Ground-state conditions on ⟨X⟩ for the transverse-field Ising ferromagnet on the Lieb lattice, h = 1.2

Spins 1/2 with Pauli matrices X, Y, Z sit on the infinite Lieb lattice (a square lattice with an extra site on every bond). Its 2D cell has three sites (A, B1, B2), and B1(0,1) is B1 shifted by (0,1) cells. Each cell's four bonds are equivalent, with J = −1: A–B1, A–B1(0,1), A–B2, A–B2(1,0).
H = Σ J ZᵢZⱼ − h Σ Xᵢ counts each bond once, with h = 1.2. Bound x(A), the mean of ⟨X⟩ over the A sites, from both sides, for every periodic state that has the least energy per site, e.

Bounds and ranges are rounded outwards (lower ends down, upper ends up). Widths and percentages come from the printed numbers.

Let z be the mean of ⟨ZZ⟩ over the bonds and x(A), x(B) those of ⟨X⟩ over each letter's sites. Then e = −(4/3)z − 0.4 x(A) − 0.8 x(B). A ground state is stationary, ⟨[H, O]⟩ = 0 for any local O. It is also stable, ⟨P†[H, P]⟩ ≥ 0, as no local operator P can lower its energy (Bratteli–Kishimoto–Robinson). Both conditions are linear in the state, so they survive averaging over symmetries.

Call A site 0 and its neighbours B1, B2, B1(0,1), B2(1,0) sites 1 to 4. Then
  [H, Z₀]/2i = 1.2 Y₀
  [H, Y₀]/2i = −1.2 Z₀ + X₀Z₁ + X₀Z₂ + X₀Z₃ + X₀Z₄
For P = aZ₀ + ibY₀, stability reads a²(1.2 x(A)) + 2ab(1.2) + b²(1.2 x(A) + 4z) ≥ 0 for all real a and b. So x(A) > 0 and, since |⟨ZZ⟩| ≤ 1, the determinant gives 1.2 x(A)² + 4x(A) ≥ 1.2. That alone proves x(A) ≥ 0.276.
Stationarity of Y₀Z₁, with equivalent strings merged, is
  x(A) + 1.2 ⟨Y₀Y₁⟩ − 1.2 z + 2⟨X₀Z₁Z₂⟩ + ⟨X₀Z₁Z₃⟩ = 0.

Any state bounds e from above. These repeat a unit along the given cell vectors, perhaps with commuting or disjoint gates on top, so that interval arithmetic can evaluate them on the infinite lattice.
optimized unit | repeated by | e ≤
three unentangled spins | (1,0) (0,1) | −1.6233
three spins with 4 commuting gates exp(−iθSᶻSᶻ), one a bond, in local axes | (1,0) (0,1) | −1.6291
one 12-site cluster | (2,0) (0,2) | −1.6279
one 12-site cluster joined by three 4-site gates | (2,0) (1,−2) | −1.6298

The matrix ⟨P†Q⟩ over any list of operators is positive semidefinite in every state. A ground state averaged over symmetries keeps its energy, so entries can be equated under translations and 8 point operations, and many vanish or coincide by spin symmetries and time reversal. Optimizing over the remaining entries, or moments, is a semidefinite program, whose dual certificate is verified in interval arithmetic. Lists are centred on A and B1, with 1 included, and reach is the sum of an operator's sites' distances from the centre, in bonds. This positivity uses X, Y, Z to reach 5 (147+123); H's own bond strings to reach 5 (20+14); other Pauli strings on bonds to reach 3 (64+64); products of spins two steps apart to reach 2 (90+63). Stability uses X, Y, Z to reach 3 (63+45); bond strings to reach 1 (36+18). The equations come from those short products O of two listed operators whose commutator needs no new moment. Each row minimizes and maximizes x(A), and also e where no trial energy is assumed.
row | constraints | moments | equations | x(A) | width, of the possible 2 | e | seconds for x(A)
1 | positivity, and e at most the unentangled state's | 1308 | 0 | 0.251 to 0.504 | 13% | ≥ −1.6327 | 6
2 | positivity, and e at most the best trial state's | 1308 | 0 | 0.309 to 0.449 | 7.0% | ≥ −1.6327 | 4
3 | positivity and stationarity, with no trial state | 1308 | 71 | −0.950 to 0.950 | 95% | −1.6321 to 1.6321 | 3
4 | row 3, and stability for P on one site | 1308 | 71 | 0.336 to 0.788 | 23% | −1.6321 to −1.2451 | 5
5 | row 3, and stability for sums of one-site operators | 1308 | 71 | 0.340 to 0.761 | 21% | −1.6321 to −1.3221 | 5
6 | row 5, with bond strings in those sums | 1406 | 113 | 0.366 to 0.726 | 18% | −1.6321 to −1.4490 | 6
7 | row 6 without stationarity | 1406 | 0 | 0.363 to 0.744 | 19% | −1.6327 to −1.4341 | 7
8 | row 6, and e at most the best trial state's | 1406 | 113 | 0.366 to 0.390 | 1.2% | ≥ −1.6321 | 7
9 | row 8 with longer lists | 3476 | 286 | 0.367 to 0.382 | 0.75% | ≥ −1.6311 | 59

Row 9 takes H's own bond strings to reach 7 (32+32); other Pauli strings on bonds to reach 5 (160+112); three-spin products to reach 2 (162+27) for positivity and X, Y, Z to reach 4 (87+93) for stability. The trial energy alone (row 2) leaves a window of 0.14, stability and stationarity alone (row 6) leave 0.36, and together (row 8) they leave 0.024. With no wavefunction at all, the conditions prove e ≤ −1.4490, which is weaker than even the unentangled state.

The rows' certificates aren't printed. Row 9 gives the best lower bound on e, and a trial state the best upper one. So −1.6311 ≤ e ≤ −1.6298. Quantum Monte Carlo on 972 sites at temperature 1/10 gives an uncertified −1.6304 ± 0.0003.
The result is 0.367 ≤ x(A) ≤ 0.382, from row 9. The unentangled state has 0.335, which is ruled out, and the best trial state has 0.368. Row 8 also bounds other symmetry-averaged means:
mean | proved range
z | 0.762 to 0.780
x(B) | 0.555 to 0.572
ZZ on A–A(1,0) (2 steps apart) | 0.829 to 0.856
ZZ on A–B1(1,0) (3 steps apart) | 0.735 to 0.767
ZZ on A–B1(0,−1) (3 steps apart) | 0.731 to 0.768
ZZ on A–A(1,1) (4 steps apart) | 0.815 to 0.859

At other fields, row 6 needs no trial state to give:
h | x(A) | e | width of e's range, relative to its lower end
0.45 | 0.116 to 0.521 | −1.3755 to −0.8189 | 40%
0.7 | 0.188 to 0.595 | −1.4350 to −1.0241 | 29%
0.95 | 0.270 to 0.664 | −1.5204 to −1.2340 | 19%
1.45 | 0.479 to 0.781 | −1.7712 to −1.6691 | 5.8%
1.7 | 0.609 to 0.827 | −1.9394 to −1.8937 | 2.4%
2.2 | 0.856 to 0.892 | −2.3599 to −2.3545 | 0.23%